Is there a bond in the 7iγ state of an electron and the charges 1 and 0.5?

An electron in ℝ³ has H = −½Δ − 1/r_A − 0.5/r_B in atomic units, with A and B fixed R apart. In ξ = (r_A+r_B)/R and η = (r_B−r_A)/R, the level that becomes 7i in the united atom, 7iγ, has axial angular momentum m = 4, no node in ξ and 2 nodes in η. With its energy E(R), does W = E + 0.5/R have a well, or dip under its limit at infinite R?

Bounds are rounded outwards (lower ones down, upper ones up), with the well's depth rounded down and distances after "good to" up. The percentage comes from the printed numbers.

5gγ, 6hγ and 7iγ never cross, so at large R they end at −1/50 (n = 5 on A), −1/72 (n = 6 on A) and −1/98 (n = 7 on A), 7iγ with parabolic numbers n₁ = 0, n₂ = 2. There W ≈ −1/98 − 21/(2R²) + 294/R³ (uncertified), which attracts at long range through the n = 7 state's dipole in the field of charge 0.5.

With E = −2p²/R², 2r_Ar_B(H−E) is the sum of X = −∂(ξ²−1)∂ + 16/(ξ²−1) + p²(ξ²−1) − 1.5Rξ on ξ > 1 and Y = −∂(1−η²)∂ + 16/(1−η²) + p²(1−η²) − 0.5Rη on |η| < 1. X's lowest eigenvalue α and Y's third β grow with p and cancel at the level, so 7iγ lies above a trial energy exactly when α + β > 0 there. On Laguerre and Legendre series, X and Y are diagonal plus a sum of squares. Dropping the squares beyond a cut gives exact floors under α and β, and zeroing the coefficients beyond it gives ceilings.
An uncertified scan of the curve suggests three distances, and their energies the trial value W = −0.01135, where p² = 0.25R + 0.005675R²:
R = 60, p² ≈ 35.430: α ≥ −67.1 and β ≥ 67.3, so α + β ≥ 0.2.
R = 80, p² ≈ 56.320: α ≤ −83.7 and β ≤ 83.6, so α + β ≤ −0.1.
R = 100, p² ≈ 81.750: α ≥ −100 and β ≥ 102, so α + β ≥ 2.
So W is under −0.01135 at 80 but above it at 60 and 100, and has a minimum between. Shorter cuts at N Laguerre and L Legendre terms show how many that takes:
N | L | W(60) ≥ | W(80) ≤ | W(100) ≥ | well? | time
2 | 4 | −0.01926 | −0.01022 | −0.03060 | undecided | 5 ms
2 | 6 | −0.01308 | −0.01102 | −0.01738 | undecided | 5 ms
2 | 8 | −0.01185 | −0.01128 | −0.01263 | undecided | 5 ms
3 | 10 | −0.01129 | −0.01137 | −0.01130 | yes | 6 ms
3 | 12 | −0.01129 | −0.01137 | −0.01106 | yes | 6 ms
4 | 14 | −0.01128 | −0.01138 | −0.01105 | yes | 6 ms

Closer triples narrow it. W(70) is at least 9.4×10⁻⁶ under W(68) and 9.9×10⁻⁸ under W(72). W(71) is at least 2.8×10⁻⁸ under W(70.8) and 5.9×10⁻⁸ under W(71.2). So a minimum lies within 0.2 of 71, where W ≤ −0.01145.

Here are more enclosures along 7iγ. The kinetic energy T, and W's slope, which the virial theorem gives as −(W+T)/R from unrounded values, are uncertified.
R | E | W + 1/98 | T | slope
43 | [−0.02125, −0.02124] | [0.00058, 0.00060] | 0.0175 | −0.00018
57 | [−0.01992, −0.01991] | [−0.00095, −0.00093] | 0.0142 | −5.3×10⁻⁵
70 | [−0.01860, −0.01859] | [−0.00126, −0.00124] | 0.0116 | −2.2×10⁻⁶
89 | [−0.01686, −0.01685] | [−0.00104, −0.00102] | 0.00966 | 1.8×10⁻⁵
110 | [−0.01545, −0.01544] | [−0.00071, −0.00069] | 0.00953 | 1.3×10⁻⁵
180 | [−0.01326, −0.01325] | [−0.00028, −0.00026] | 0.00997 | 2.8×10⁻⁶
250 | [−0.01236, −0.01235] | [−0.00016, −0.00014] | 0.0101 | 1.1×10⁻⁶

To cover the gaps between these points, note that the product RE falls as R grows, with slope −T. So a floor under E at R keeps W ≥ −0.0125 inwards as far as (RE + 0.5)/(−0.0125):
E(250) ≥ −0.0124 gives RW ≥ −2.6, good to 208.
E(208) ≥ −0.0129 gives RW ≥ −2.1832, good to 175.
E(175) ≥ −0.0134 gives RW ≥ −1.845, good to 148.
E(148) ≥ −0.014 gives RW ≥ −1.572, good to 126.
E(126) ≥ −0.0148 gives RW ≥ −1.3648, good to 110.
E(110) ≥ −0.0155 gives RW ≥ −1.205, good to 97.
E(97) ≥ −0.0163 gives RW ≥ −1.0811, good to 87.
E(87) ≥ −0.0171 gives RW ≥ −0.9877, good to 79.1.
E(79.1) ≥ −0.0178 gives RW ≥ −0.90798, good to 72.7.
E(72.7) ≥ −0.0184 gives RW ≥ −0.83768, good to 67.1.
In all, 17 steps reach 0, the shortest 5.5 long at R = 61.5. W ≥ −0.0117 takes 36 steps (0.2 s). W ≥ −0.01148 takes 101 steps (0.5 s).

So the least W for R ≤ 250 is in [−0.01148, −0.01145], a gap of 2.4% of the depth 0.00124 that comes next. 7iγ is bound by at least 0.00124 hartree (0.033 eV) against −1/98. Multiplying both charges by t, at R/t, multiplies E by t² and the repulsion by t³, so it stays bound for t < 1 + 0.00124×71/0.5, which is at least 1.17.